Weighted clusters for a compass-type model on a 1/4-depleted body-centred cubic lattice, K = (1, 1)

Spins 1/2 with Pauli matrices σ = (X, Y, Z) sit on an infinite body-centred cubic lattice with 1/4 of its sites removed. Its 3D cell has three sites (A1 to A3), and A3(−1,0,0) is A3 shifted by (−1,0,0) cells. Each cell's nine bonds form two symmetry classes:
class 1, K₁ = 1: x-bonds A1–A2, A1–A3(−1,0,0), A2–A3; y-bonds A1–A2(0,−1,1), A1–A3(0,0,1), A2–A3(−1,1,0) (making a connected net)
class 2, K₂ = 1: z-bonds A1–A1(1,0,0), A2–A2(1,0,0), A3–A3(1,0,0) (making chains)
H = Σ K σᵞᵢσᵞⱼ counts each bond once. Here γ is the bond's own axis. Bound the ground-state energy per site, e.

Bounds are rounded outwards (lower ones down, upper ones up). Unless stated otherwise, gaps and percentages come from the printed numbers.

Let k₁, k₂ be the means of ⟨σᵞσᵞ⟩ over each class. Then e = 2k₁ + k₂. A symmetry that permutes the bonds' axes permutes X, Y and Z with them, by a rotation that includes time reversal if the permutation is odd. A site's half of its bonds splits by axis into anticommuting sums, with norms (1, 1, 1) at A1. Their squares add, so e ≥ −√(1² + 1² + 1²) ≥ −1.7321.

Any state bounds e from above. These repeat a unit along the given cell vectors, perhaps with commuting or disjoint gates on top, so that interval arithmetic can evaluate them on the infinite lattice.
optimized unit | repeated by | e ≤
six unentangled spins | (2,0,0) (1,−1,1) (0,1,0) | −1 + 10⁻⁶
six spins with 18 commuting gates exp(−iθSᶻSᶻ), one a bond, in local axes | (2,0,0) (1,−1,1) (0,1,0) | −1.2286
one 12-site cluster | (2,1,−1) (1,0,1) (1,−1,0) | −1.2216
one 12-site cluster joined by three 4-site gates | (2,−1,0) (1,1,−1) (1,0,1) | −1.2580

For Anderson's cluster bound, spread one cell's total couplings, 6 for k₁ and 3 for k₂, over the matching terms in a cluster, to make an operator W. Averaged over its symmetry copies, ⟨W⟩ = 3e in the ground state, so e ≥ λ/3 for its lowest eigenvalue λ. The weights can be tuned, and other terms added with weights that cancel over equivalent places, since neither changes that average. These are six of 47 clusters tried with tuned weights, each the best trade-off of bound and simplicity in its size range, except IV, picked as a weaker contrast:
I, A1 with four of its six neighbours: A1, A1(−1,0,0), A1(1,0,0), A2(0,−1,1), A2
II, A1 with five of its six neighbours and one further site: A1, A1(−1,0,0), A1(1,0,0), A2(0,−1,1), A2, A3(−1,0,0), A2(−1,0,0)
III, A1 with its six neighbours and two further sites: A1, A1(−1,0,0), A1(1,0,0), A2(0,−1,1), A2, A3(−1,0,0), A3(0,0,1), A2(−1,0,0), A3(−1,0,1)
IV, a class-2 bond with eight of its ten neighbours: A1, A1(1,0,0), A2, A3, A3(0,0,1), A2(1,−1,1), A2(1,0,0), A3(−1,0,0), A2(0,−1,1), A3(1,0,1)
V, A1 with its six neighbours and four further sites: A1, A1(1,0,0), A1(−1,0,0), A2, A3(−1,0,0), A3(0,0,1), A2(0,−1,1), A3, A2(−1,0,0), A3(−1,0,1), A2(1,−1,1)
VI, A1 with its six neighbours and six further sites: A1, A1(1,0,0), A1(−1,0,0), A1(2,0,0), A1(−2,0,0), A2, A3(−1,0,0), A3(0,0,1), A2(0,−1,1), A3, A2(−1,0,0), A3(−1,0,1), A2(1,−1,1)

The table has certified lower bounds on e, with the number of free weights in brackets. The gap is from a row's best bound to the best trial state's energy, relative to that energy's magnitude, 1.2580.
cluster | sites | bonds by class | equal weights | tuned weights | added pair terms | added four-site terms | gap | seconds
I | 5 | 2+2 | −1.7321 | none free | −1.7321 (1) | none free | 38% | <0.1
II | 7 | 5+3 | −1.8603 | −1.6655 (6) | −1.5275 (41) | not run | 21% | 0.4
III | 9 | 8+4 | −1.7618 | −1.6038 (5) | −1.4478 (32) | not run | 15% | 2
IV | 10 | 10+5 | −1.8306 | −1.6698 (3) | −1.5356 (15) | not run | 22% | 0.4
V | 11 | 12+6 | −1.8002 | −1.5948 (3) | −1.4395 (21) | not run | 14% | 3
VI | 13 | 12+8 | −1.8064 | −1.5880 (4) | −1.3959 (31) | not run | 11% | 66
On VI, tuned weights close 40% of the gap from −1.8064 and added pair terms 35%. The 9 sites of III beat the 10 of IV by 0.0878.

Number the sites of V from 1 to 11. Each row's terms share its weight evenly.
for | terms | equal weight | mean in a ground state of that W | tuned weight
k₁ | 1–4, 1–5, 1–6, 1–7 | 2 | −0.621 | 4.8
k₁ | 2–8, 2–11, 3–9, 3–10 | 2 | −0.651 | 1.2
k₁ | 4–8, 5–9, 6–11, 7–10 | 2 | −0.855 | 0
k₂ | 1–2, 1–3 | 1 | −0.290 | 2.3
k₂ | 4–9, 5–8, 6–10, 7–11 | 2 | −0.427 | 0.7
Equal weights let k₁ be −0.855 on 4–8 but −0.621 on the equivalent 1–4. Tuning gives these two terms the weights 0 and 1.2, and both means become −0.596 in a mixture of the tuned W's lowest states. With these rounded weights, interval Cholesky factorization proves W ≥ −4.7845, so e ≥ −1.5949. The table's −1.5948 comes from a separate certificate, with the weights tuned to seven decimals.

That optimum still tells apart operators that the lattice makes equivalent. Added terms equalize the sets (a) and (b) in turn, each the best of up to four tried, using four of the 18 further free weights.
set | added terms | mean just before its turn | weight
(a) | X₁X₂, X₁X₃, Y₁Y₂, Y₁Y₃ | −0.378 | 0.25
(a) | X₅X₈, X₄X₉, Y₇Y₁₁, Y₆Y₁₀ | −0.689 | −0.57
(a) | X₇X₁₁, X₆X₁₀, Y₅Y₈, Y₄Y₉ | −0.278 | 0.32
(b) | X₁X₈, X₁X₉, Y₁Y₁₀, Y₁Y₁₁ | 0.235 | −0.71
(b) | X₂X₄, X₃X₅, Y₂Y₆, Y₃Y₇ | 0.317 | −0.12
(b) | X₄X₅, Y₆Y₇ | 0.446 | 0.83
The five earlier weights are now 5.5, 0.65, −0.15, 2.67, 0.33. With this rounding, W ≥ −4.3188, so e ≥ −1.4396, a gain of 0.1553. With unrounded weights, the two steps bring 78% and 22% of the gain. The table's −1.4395 comes from a separate certificate, with all 21 free weights tuned to seven decimals.

The best lower bound is the table's entry for VI with added pair terms, whose certificate isn't printed. So −1.3959 ≤ e ≤ −1.2580, which is 0.2580 to 0.3959 below the unentangled state's −1. Diagonalizing 12 sites with periods (2,−1,1) (1,1,0) (1,0,−1) gives an uncertified −1.3544.
uncertified mean | optimum of cluster VI | best trial state | difference × coefficient in e
k₁ | −0.4599 | −0.4956 | −0.0714
k₂ | −0.4761 | −0.2669 | 0.2092
The last column adds up to 0.1378, which differs from cluster VI's gap of 0.1379 owing to rounding.

Retuning cluster V, without added terms, at other values of K₂ gives these bounds, beside its uncertified means:
K₂ | e ≥ | k₁ | k₂
0.25 | −1.4236 | −0.70 | −0.08
0.5 | −1.4542 | −0.68 | −0.17
0.75 | −1.5099 | −0.65 | −0.28
1.25 | −1.7119 | −0.52 | −0.53
1.5 | −1.8607 | −0.44 | −0.65
2 | −2.2355 | −0.29 | −0.83
Used as a trial state at another K₂, the original ground state has energy e + (k₂)(K₂ − 1), which can't be below that row's bound. Since e ≤ −1.2580, K₂ = 2 gives k₂ ≥ (−2.2355 + 1.2580)/1 ≥ −0.978 and K₂ = 0.25 gives k₂ ≤ (−1.4236 + 1.2580)/(−0.75) ≤ 0.221.